Band bottom of a centred rectangular array of antidots with plane group cm

A particle in the infinite continuum has H = −∇²/(4π²) + V. The cell is spanned by perpendicular vectors of lengths 1 and 1.5, with the extra translation (1/2, 1/2). With centres in fractional coordinates, V = 2 in a disc of radius 0.16 centred at (0, 0.65); V = 2 in a disc of radius 0.23 centred at (0, 0); and V = 0 elsewhere. Bound its least energy E₀.

Bounds are rounded outwards (lower ones down, upper ones up), and each term in a sum's upper bound is rounded up. Percentage widths come from the printed numbers.

The discs fill f = 2×π×0.16²/1.5 ≈ 0.10723 and 2×π×0.23²/1.5 ≈ 0.22159 of the cell. So ⟨V⟩ ≈ 0.65764, its variance is σ² ≈ 0.8828, and 0 ≤ E₀ ≤ 0.658. Wave vectors are listed in the reciprocal basis, so exp(2πi G·r) is periodic for integers G = (h, j) with h + j even, and |G|² = h² + (4/9)j². The ground state is periodic, and every wave but the constant has kinetic energy t = |G|² ≥ 13/9. Temple's bound is ⟨V⟩ − σ²/(13/9 − ⟨V⟩) ≥ −0.47, no better than min V. Capping all those t at 13/9 lowers H to 13/9 + V minus 13/9 times the projector on the constant. So E is a lower bound if 13/9 + V − E is positive, with harmonic mean at least 13/9. At E = 0.302 that mean is 1/(0.10723/(13/9 + 1.698) + 0.22159/(13/9 + 1.698) + 0.67118/(13/9 − 0.302)) ≈ 1.4448.

The Fourier coefficients are V(G) = Σ V f F S, where F = 2J₁(x)/x at x = 2π|G| × radius, and S is the mean of exp(−2πi G·r) over the centres. Let w sum |V(G)|² over a set of equivalent G, so that by Parseval the w total σ². Off the constant, H ≥ t, so by the Schur complement any E below 13/9 with Σ w/(t − E) ≤ ⟨V⟩ − E is a lower bound. Try E = 0.28, with F and w calculated from unrounded values:

G | count | t | x | F | S | w | w/(t − 0.28) ≤
(1, 1) | 4 | 13/9 | 1.21, 1.74 | 0.828, 0.667 | −0.588 + 0.809i, 1 | 0.2291 | 0.1968
(0, 2) | 2 | 16/9 | 1.34, 1.93 | 0.792, 0.602 | −0.309 − 0.951i, 1 | 0.1442 | 0.0963
(2, 0) | 2 | 4 | 2.01, 2.89 | 0.573, 0.262 | 1, 1 | 0.1143 | 0.0308
(1, 3) | 4 | 5 | 2.25, 3.23 | 0.488, 0.154 | 0.951 + 0.309i, 1 | 0.1168 | 0.0248
(2, 2) | 4 | 52/9 | 2.42, 3.47 | 0.428, 0.085 | −0.309 − 0.951i, 1 | 0.0308 | 0.0057
(0, 4) | 2 | 64/9 | 2.68, 3.85 | 0.334, −0.005 | −0.809 + 0.588i, 1 | 0.0107 | 0.0016
(3, 1) | 4 | 85/9 | 3.09, 4.44 | 0.197, −0.097 | −0.588 + 0.809i, 1 | 0.0231 | 0.0026
(2, 4) | 4 | 100/9 | 3.35, 4.82 | 0.119, −0.125 | −0.809 + 0.588i, 1 | 0.0241 | 0.0023

The remaining 0.190, or 22% of σ², has t ≥ 109/9 and adds at most 0.0161. The total, 0.3770, is under ⟨V⟩ − E ≥ 0.3776, so E₀ ≥ 0.28, which is worse than 0.302.

Now keep all waves below t = Λ, and write [g] for a function's matrix in them. Schur's bound subtracts ([V²] − [V]²)/(Λ − E) from [V]. Capping the kinetic energy at Λ replaces [V] by [1/(Λ + V − E)]⁻¹ − Λ + E, since a positive g is at least [1/g]⁻¹. Either way, E is a lower bound if t plus that matrix has no eigenvalue below E.

waves | Λ | Ritz (upper) | Schur | capped | width/(⟨V⟩ − E₀) | time
1 | 13/9 | 0.66 | 0.03 | 0.30 | 153% | 3 ms
7 | 4 | 0.451 | 0.372 | 0.391 | 25% | 4 ms
23 | 100/9 | 0.427 | 0.413 | 0.414 | 5.5% | 5 ms
69 | 277/9 | 0.4227 | 0.4200 | 0.4201 | 1.1% | 15 ms
201 | 85 | 0.42190 | 0.42136 | 0.42136 | 0.23% | 0.1 s
597 | 256 | 0.42176 | 0.42165 | 0.42165 | 0.047% | 2.3 s

So 0.42165 ≤ E₀ ≤ 0.42176. From 69 waves on, the width falls about as Λ^−1.5. The Ritz state has kinetic energy 0.17, and 5.0% and 7.7% of its weight in the two sets of discs, which fill 11% and 22%.

Second-order perturbation theory has Σw/t ≈ 0.1586 + 0.0811 + 0.0286 + 0.0234 + 0.0053 + 0.0015 + 0.0024 + 0.0022, plus at most 0.0157. Its energy, in [0.338, 0.355], is provably too low.

At other strengths:

V scaled by | ⟨V⟩ | capped, one wave | E₀ from 201 waves
−1 | −0.658 | −1.292 | [−1.0026, −1.0017]
0.25 | 0.164 | 0.130 | [0.1462, 0.1463]
1 | 0.658 | 0.302 | [0.42136, 0.42190]
4 | 2.631 | 0.421 | [0.7409, 0.7440]